Building a superpotential for a sum of two powers, one function at a time

In the continuum in three dimensions, H = −∇² + V(r) (ħ = 1, mass ½), with V(r) = r^(3/2) + 15√r. Bound the lowest level E with ℓ = 0 and with ℓ = 1 by factorizing H. Errors are relative to the kinetic energy.

Bounds are rounded outwards (lower ones down, upper ones up). Errors come from the printed numbers, unless stated otherwise.

For ℓ = 0 and any φ(r), let A = d/dr − 1/r + φ. On reduced radial functions H = A†A + L, where L = V + φ′ + 2φ/r − φ², so E ≥ inf L (Barta), as A†A ≥ 0. If the solution of Au = 0 has a finite norm and energy, it gives the upper bound ⟨L⟩. Maximizing inf L is a convex problem. Of 34 candidate terms, each step adds the one that does best and can be rounded and proved in interval arithmetic, with near ties going to the shorter formula. A few of the others, picked by rank, are compared with it, using unrounded and uncertified optima. The tables give each step's bounds, L at a few radii, and the time to round and prove the lower bound. Errors are measured from the middle of the node count's interval.

1. Alone, √r leaves an error of 11%. Using √(0.2 + r) instead would make it 1.9 times as large, and using r e^(−r) instead would make it 2.4 times as large. With φ = 2.3√r, L = 5.75/√r + 15√r − 5.29r + r^(3/2) ≥ 16.3, tightest at r ≈ 0.70. Here u = r exp(−23r^(3/2)/15).
2. Adding r/(4 + r²) removes 81% of the error. That gain would be 94% as large with r/√(4 + r²), under 1% with e^(−r) and under 1% with 1/r. With φ = 1.2√r + 5.37r/(4 + r²), L = 3/√r + 15√r − 1.44r + r^(3/2) + 16.11/(4 + r²) − 12.888r^(3/2)/(4 + r²) − 39.5769r²/(4 + r²)² ≥ 16.62, tightest at r ≈ 0.35 and 0.98. Here u = r (4 + r²)^(−2.685) exp(−0.8r^(3/2)).
3. Adding r e^(−0.25r²) removes 40% of the error. That gain would be 72% as large with r/(0.04 + r²), under 1% with e^(−r) and under 1% with 1/r. With φ = 1.26√r + 10.6r/(4 + r²) − 1.375r e^(−0.25r²), L = 3.15/√r + 15√r − 1.5876r + r^(3/2) + 31.8/(4 + r²) − 26.712r^(3/2)/(4 + r²) − 133.56r²/(4 + r²)² − 4.125e^(−0.25r²) + 3.465r^(3/2) e^(−0.25r²) + 0.6875r²e^(−0.25r²) + 29.15r²e^(−0.25r²)/(4 + r²) − 1.890625r²e^(−0.5r²) ≥ 16.651, tightest at r ≈ 0.40 and 1.1.
4. Adding r e^(−4r²) removes 65% of the error. That gain would be 70% as large with r/(0.25 + r²). With φ = 0.8√r + 14r/(4 + r²) − 1.6737r e^(−0.25r²) + 0.273r e^(−4r²), φ′ = 0.4/√r − 14(2 + r)(r − 2)/(4 + r²)² + 0.83685(r² − 2)e^(−0.25r²) + 0.273(1 − 8r²)e^(−4r²) and L ≥ 16.681, tightest at r ≈ 0.25, 0.55 and 1.3.
5. Adding r/√(0.04 + r²) removes 71% of the error. That gain would be 53% as large with r/(0.25 + r²). With φ = 0.27√r + 18.1r/(4 + r²) − 2.33r e^(−0.25r²) + 0.22r e^(−4r²) + 0.2233r/√(0.04 + r²), φ′ = 0.135/√r − 18.1(2 + r)(r − 2)/(4 + r²)² + 1.165(r² − 2)e^(−0.25r²) + 0.22(1 − 8r²)e^(−4r²) + 1.1165/(1 + 25r²)^(3/2) and L ≥ 16.6923, tightest at r ≈ 0.27, 0.56 and 1.1.

A validated node count gives 16.69681265 < E < 16.69681266, with a kinetic energy near 3.61.
step | lower | error | upper | error | L(0.1) | L(0.38) | L(0.69) | L(1.1) | L(2) | time
1 | 16.3 | 11% | 16.716 | 0.53% | 22.43 | 16.80 | 16.31 | 16.55 | 17.53 | 10 ms
2 | 16.62 | 2.1% | 16.6999 | 0.086% | 18.009 | 16.626 | 16.659 | 16.636 | 18.267 | 30 ms
3 | 16.651 | 1.3% | 16.69739 | 0.016% | 18.269 | 16.653 | 16.675 | 16.652 | 16.715 | 50 ms
4 | 16.681 | 0.44% | 16.696849 | 0.0010% | 17.109 | 16.688 | 16.690 | 16.692 | 16.781 | 0.1 s
5 | 16.6923 | 0.13% | 16.6968213 | 0.00024% | 16.6997 | 16.6943 | 16.6949 | 16.6924 | 16.7498 | 0.2 s

Refitting without one term multiplies the final unrounded error by 33 (√r), 11 (r/(4 + r²)), 7.9 (r e^(−0.25r²)), 7.4 (r e^(−4r²)) and 3.5 (r/√(0.04 + r²)). At step 5 the dual optimum (uncertified), the lowest-energy distribution that these terms can't rule out, puts probabilities 0.008, 0.128, 0.496, 0.361 and 0.007 at r ≈ 0.0806, 0.260, 0.560, 1.10 and 2.36. Its ⟨r⟩ ≈ 0.725 and ⟨V⟩ ≈ 13.1 compare with the true 0.725 and 13.1.

For ℓ = 1, L = V + φ′ + 4φ/r − φ².

1. Alone, √r leaves an error of 6.6%. Using √(0.2 + r) instead would make it 1.6 times as large, and using r^(1/4) instead would make it 2.7 times as large. With φ = 2.1√r, L = 9.45/√r + 15√r − 4.41r + r^(3/2) ≥ 21.03, tightest at r ≈ 1.0. Here u = r² exp(−1.4r^(3/2)).
2. Adding r e^(−0.2r) removes 94% of the error. That gain would be 98% as large with r/(0.25 + r²). With φ = 1.03√r + 1.249r e^(−0.2r), L = 4.635/√r + 15√r − 1.0609r + r^(3/2) + 6.245e^(−0.2r) − 0.2498r e^(−0.2r) − 2.57294r^(3/2) e^(−0.2r) − 1.560001r²e^(−0.4r) ≥ 21.321, tightest at r ≈ 0.74 and 1.6. Here u = r² exp(−103r^(3/2)/150 + 31.225e^(−0.2r) + 6.245r e^(−0.2r)).
3. Adding r e^(−2r) removes 68% of the error. That gain would be 94% as large with r/(0.04 + r²). With φ = 0.15√r + 2.1455r e^(−0.2r) + 1.039r e^(−2r), L = 0.675/√r + 15√r − 0.0225r + r^(3/2) + 10.7275e^(−0.2r) − 0.4291r e^(−0.2r) − 0.64365r^(3/2) e^(−0.2r) − 4.60317025r²e^(−0.4r) + 5.195e^(−2r) − 2.078r e^(−2r) − 0.3117r^(3/2) e^(−2r) − 4.458349r²e^(−2.2r) − 1.079521r²e^(−4r) ≥ 21.3345, tightest at r ≈ 0.79 and 1.5.

A validated node count gives 21.3409916 < E < 21.3409917, with a kinetic energy near 4.74.
step | lower | error | upper | error | L(0.3) | L(0.69) | L(1.1) | L(1.5) | L(2) | time
1 | 21.03 | 6.6% | 21.355 | 0.30% | 24.31 | 21.37 | 21.05 | 21.31 | 21.90 | 10 ms
2 | 21.321 | 0.42% | 21.34118 | 0.0040% | 21.812 | 21.323 | 21.331 | 21.322 | 21.367 | 40 ms
3 | 21.3345 | 0.14% | 21.341065 | 0.0015% | 21.3645 | 21.3362 | 21.3385 | 21.3348 | 21.3783 | 90 ms

At step 3 the dual optimum (uncertified), the lowest-energy distribution that these terms can't rule out, puts probabilities 0.0048, 0.5748 and 0.4204 at r ≈ 0.132, 0.765 and 1.54. Its ⟨r⟩ ≈ 1.09 and ⟨V⟩ ≈ 16.6 compare with the true 1.09 and 16.6.

These factorizations alone put the excitation energy between 4.637 and 4.649.